CH₃⁸⁺ as a zigzag: a two-sided bound from Temple's inequality, with the next level bounded by Sturmians

An electron moves around these fixed nuclei, with positions (x, y, z) in bohr:
  1: charge 6 at (0.008, 0.003, 0)
  2: charge 1 at (−0.262, −0.242, 0)
  3: charge 1 at (−0.622, −0.062, 0)
  4: charge 1 at (−0.892, −0.307, 0)
E is the ground-state energy. In atomic units, without the constant repulsion between the nuclei, H = −∇²/2 + V, where V is the sum over the nuclei of −(charge)/(distance from the nucleus). Write Δ for ∇².
A variational calculation with many Gaussians gives E ≈ −23.405 (computed). It guides the search, but the proof does not rely on it. The task is to bound E from both sides, without a basis set. Proved bounds are rounded outwards at each step, and the window comes from the printed bounds.

Let E₁ be the next level among states that are even in z, as the lowest one is. On these states (H − E)(H − E₁) ≥ 0, as no level lies between. For a trial state with mean ⟨H⟩ < E₁ and variance σ² = ⟨H²⟩ − ⟨H⟩², that gives
  ⟨H⟩ − σ²/(E₁ − ⟨H⟩) ≤ E ≤ ⟨H⟩ (Temple's inequality).
E₁ may be replaced by a proved lower bound that is still above ⟨H⟩, but not by a variational estimate, which is too high. So first bound E₁ from below.

Let T = (k² − ∇²)/2. By the Birman–Schwinger principle, H has as many levels below −k²/2 as −kT⁻¹V has eigenvalues above k. For one nucleus of charge Z, that operator's eigenvalues are Z/n, and its eigenfunctions are the Sturmians of shell n, which are hydrogen-like orbitals that all have the exponent k. Keep the shells n ≤ N on each nucleus, and raise its other eigenvalues to Z/(N + 1). In the inner product ⟨f|T|g⟩, that gives
  −kT⁻¹V ≤ C + F,
where the number C is the sum of Z/(N + 1) over the nuclei, and F is the sum of Z(1/n − 1/(N + 1)) times the projection on each shell that is kept. F has finite rank, so its eigenvalues are those of a small matrix of the Sturmians' overlaps. These are polynomials times exponentials, such as (1 + kR) exp(−kR) for two 1s Sturmians a distance R apart. If C plus F's second largest eigenvalue on these states is at most k, then E₁ ≥ −k²/2. Here are the smallest such k, rounded up, as shells are added:
  N | size of the matrix | C | k | F's two largest eigenvalues | −k²/2, rounded down
  1 | 4 | 4.500 | 5.26 | 3.127, 0.759 | −13.9
  2 | 16 | 3.000 | 4.75 | 4.365, 1.743 | −11.3
One more step, not shown, raises the bound by less than 5% of its distance from the computed E, so it is not kept. At k = 4.75, the condition was verified in interval arithmetic, which proves E₁ ≥ −11.3.

Terms that are alike share a coefficient, and are written as sums:
  Σ is over all the nuclei
  Σ_A is over nucleus 1
  Σ_D is over nucleus 4
  Σ_K is over the pair (1, 2), 0.36 apart
  Σ_M is over the pair (2, 3), 0.40 apart
Inside a sum, a is the electron's distance from the first nucleus and b from the second. So |∇a| = 1 and Δa = 2/a, and c = ∇a·∇b is the cosine of the angle between the directions to the two nuclei. Also r² = x² + y² + z².

Now take ψ = P, with P a combination of Slater-like functions, so that Hψ = VP − ΔP/2. The variance is the mean square of Hψ/ψ − ⟨H⟩, the deviation of the local energy. The tables of regions show where that is large, but do not steer the search. Each round scans a fixed list of functions, with exponents and constants sized from the variational calculation, skipping any that are nearly combinations of those in use. Of the candidates that do not raise ⟨H⟩ too far, it keeps the one that gives the least σ². The others shown are sampled afterwards, favouring a low σ² or ⟨H⟩ but leaving out near-ties with the one kept. These rounds are only computed, and the last state is then treated rigorously.

Using the computed E, draw an exponent at random near 0.9√(−2E), and round it. Start with equal orbitals on all the nuclei, P = Σ(exp(−6.5a)).
Then ⟨H⟩ ≈ −12.67 and σ² ≈ 560. Temple's correction is about 560/1.4 ≈ 400.

Round 1. The variance comes from these regions:
  region | probability | share of σ² | mean deviation there
  within 0.1 of nucleus 1 | 3% | 2% | −19
  within 0.1 of nucleus 2 | 3% | 24% | 42
  within 0.1 of nucleus 3 | 3% | 27% | 48
  within 0.1 of nucleus 4 | 3% | 30% | 60
  in between | 85% | 16% | −4
  over 0.5 from every nucleus | 3% | 1% | −10
Some of the candidates have these Laplacians:
  f = Σ_M((a + b)² exp(−3.25a − 3.25b)), Δf = Σ_M((4(a + b)/a − 6.5(a + b)²/a + 4(a + b)/b − 6.5(a + b)²/b + 4(1 + c) − 26(1 + c)(a + b) + 21.125(1 + c)(a + b)²) exp(−3.25a − 3.25b)).
  f = Σ_A(a² exp(−6.5a)), Δf = Σ_A((6 − 39a + 42.25a²) exp(−6.5a)).
  f = Σ_M(exp(−3.25a − 3.25b)/(a + b)), Δf = Σ_M((−6.5/(a(a + b)) − 6.5/(b(a + b)) + 21.125(1 + c)/(a + b) − 2/(a(a + b)²) − 2/(b(a + b)²) + 13(1 + c)/(a + b)² + 4(1 + c)/(a + b)³) exp(−3.25a − 3.25b)).
  f = Σ_A(exp(−6.5a)), Δf = Σ_A((42.25 − 13/a) exp(−6.5a)).
  f = Σ_A(a² exp(−20a)), Δf = Σ_A((6 − 120a + 400a²) exp(−20a)).
With the coefficients that minimize σ² for each of the 90 candidates, the results include:
  function | its coefficient | ⟨H⟩ | σ²
  Σ_M((a + b)² exp(−3.25a − 3.25b)) | 38 | −14.21 | 63.0
  Σ_A(a² exp(−6.5a)) | 280 | −13.97 | 109
  Σ_M(exp(−3.25a − 3.25b)/(a + b)) | no gain (meaning under about 1%)
  Σ_A(exp(−6.5a)) | 62 | −23.22 | 12.0
  Σ_A(a² exp(−20a)) | 41 | −13.10 | 557
Keep Σ_A(exp(−6.5a)). Rounded, P = Σ(exp(−6.5a)) + 60 Σ_A(exp(−6.5a)).
Then ⟨H⟩ ≈ −23.2 and σ² ≈ 12. Temple's correction is about 12/12 ≈ 1.0.

Round 2. The variance comes from these regions:
  region | probability | share of σ² | mean deviation there
  within 0.1 of nucleus 1 | 14% | 69% | 5
  within 0.1 of nucleus 2 | under 0.5% | 2% | −8
  within 0.1 of nucleus 3 | under 0.5% | 2% | 15
  within 0.1 of nucleus 4 | under 0.5% | 3% | 60
  in between | 83% | 24% | −0.8
  over 0.5 from every nucleus | 3% | under 0.5% | −0.3
Some of the candidates have these Laplacians:
  f = Σ_D(exp(−20a)), Δf = Σ_D((400 − 40/a) exp(−20a)).
  f = Σ_D(exp(−6.5a)), Δf = Σ_D((42.25 − 13/a) exp(−6.5a)).
  f = exp(−10√(0.1 + r²)), Δf = (100r²/(0.1 + r²) + 10r²/((0.1 + r²)√(0.1 + r²)) − 30/√(0.1 + r²)) exp(−10√(0.1 + r²)).
  f = y exp(−10√(0.05 + r²)), Δf = (100r²y/(0.05 + r²) + 10r²y/((0.05 + r²)√(0.05 + r²)) − 50y/√(0.05 + r²)) exp(−10√(0.05 + r²)).
  f = Σ_K((a − b) exp(−6.5a)), Δf = Σ_K((2/a − 2/b − 26 + 13b/a + 42.25a − 42.25b + 13c) exp(−6.5a)).
With the coefficients that minimize σ² for each of the 89 candidates, the results include:
  function | its coefficient | ⟨H⟩ | σ²
  Σ_D(exp(−20a)) | −0.41 | −23.233 | 11.7
  Σ_D(exp(−6.5a)) | −0.95 | −23.251 | 11.3
  exp(−10√(0.1 + r²)) | 130 | −23.261 | 3.62
  y exp(−10√(0.05 + r²)) | −51 | −23.239 | 11.7
  Σ_K((a − b) exp(−6.5a)) | 46 | −23.366 | 1.72
Keep Σ_K((a − b) exp(−6.5a)). Rounded, P = Σ(exp(−6.5a)) + 110 Σ_A(exp(−6.5a)) + 46 Σ_K((a − b) exp(−6.5a)).
Then ⟨H⟩ ≈ −23.36 and σ² ≈ 1.7. Temple's correction is about 1.7/12 ≈ 0.14.

Round 3. The variance comes from these regions:
  region | probability | share of σ² | mean deviation there
  within 0.1 of nucleus 1 | 13% | 26% | 1.1
  within 0.1 of nucleus 2 | 1% | 8% | −4.4
  within 0.1 of nucleus 3 | under 0.5% | 2% | 4
  within 0.1 of nucleus 4 | under 0.5% | 8% | 46
  in between | 83% | 56% | −0.1
  over 0.5 from every nucleus | 3% | under 0.5% | −0.10
Some of the candidates have these Laplacians:
  f = Σ_M((a² − b²) exp(−10a)), Δf = Σ_M((−60a + 20b²/a + 100a² − 100b² + 40bc) exp(−10a)).
  f = Σ_K((a² − b²) exp(−10a)), Δf = Σ_K((−60a + 20b²/a + 100a² − 100b² + 40bc) exp(−10a)).
  f = Σ_M(exp(−3.25a − 3.25b)), Δf = Σ_M((−6.5/a − 6.5/b + 21.125(1 + c)) exp(−3.25a − 3.25b)).
  f = Σ_M((a + b) exp(−3.25a − 3.25b)), Δf = Σ_M((2/a − 6.5(a + b)/a + 2/b − 6.5(a + b)/b − 13(1 + c) + 21.125(1 + c)(a + b)) exp(−3.25a − 3.25b)).
  f = Σ_K(ab exp(−5a − 5b)), Δf = Σ_K((2a/b + 2b/a − 10a(2 + c) − 10b(2 + c) + 2c + 50ab(1 + c)) exp(−5a − 5b)).
With the coefficients that minimize σ² for each of the 88 candidates, the results include:
  function | its coefficient | ⟨H⟩ | σ²
  Σ_M((a² − b²) exp(−10a)) | −5.6 | −23.364 | 1.61
  Σ_K((a² − b²) exp(−10a)) | −100 | −23.378 | 0.993
  Σ_M(exp(−3.25a − 3.25b)) | 46 | −23.389 | 1.12
  Σ_M((a + b) exp(−3.25a − 3.25b)) | 23 | −23.384 | 1.11
  Σ_K(ab exp(−5a − 5b)) | 92 | −23.377 | 1.49
Keep Σ_K((a² − b²) exp(−10a)). Rounded, P = Σ(exp(−6.5a)) + 140 Σ_A(exp(−6.5a)) + 106 Σ_K((a − b) exp(−6.5a)) − 100 Σ_K((a² − b²) exp(−10a)).
Then ⟨H⟩ ≈ −23.379 and σ² ≈ 1.0. Temple's correction is about 1.0/12 ≈ 0.083.
In one more round, the best candidate needs very large coefficients, so stop here.

For the last state kept, integration with interval arithmetic on boxes, with separate bounds at the nuclei and far away, gives −23.3854 ≤ ⟨H⟩ ≤ −23.3722 and σ² ≤ 1.04. Temple's correction is at most 1.04/12.0 ≤ 0.0867, which proves −23.4721 ≤ E ≤ −23.3722, a window of 0.10.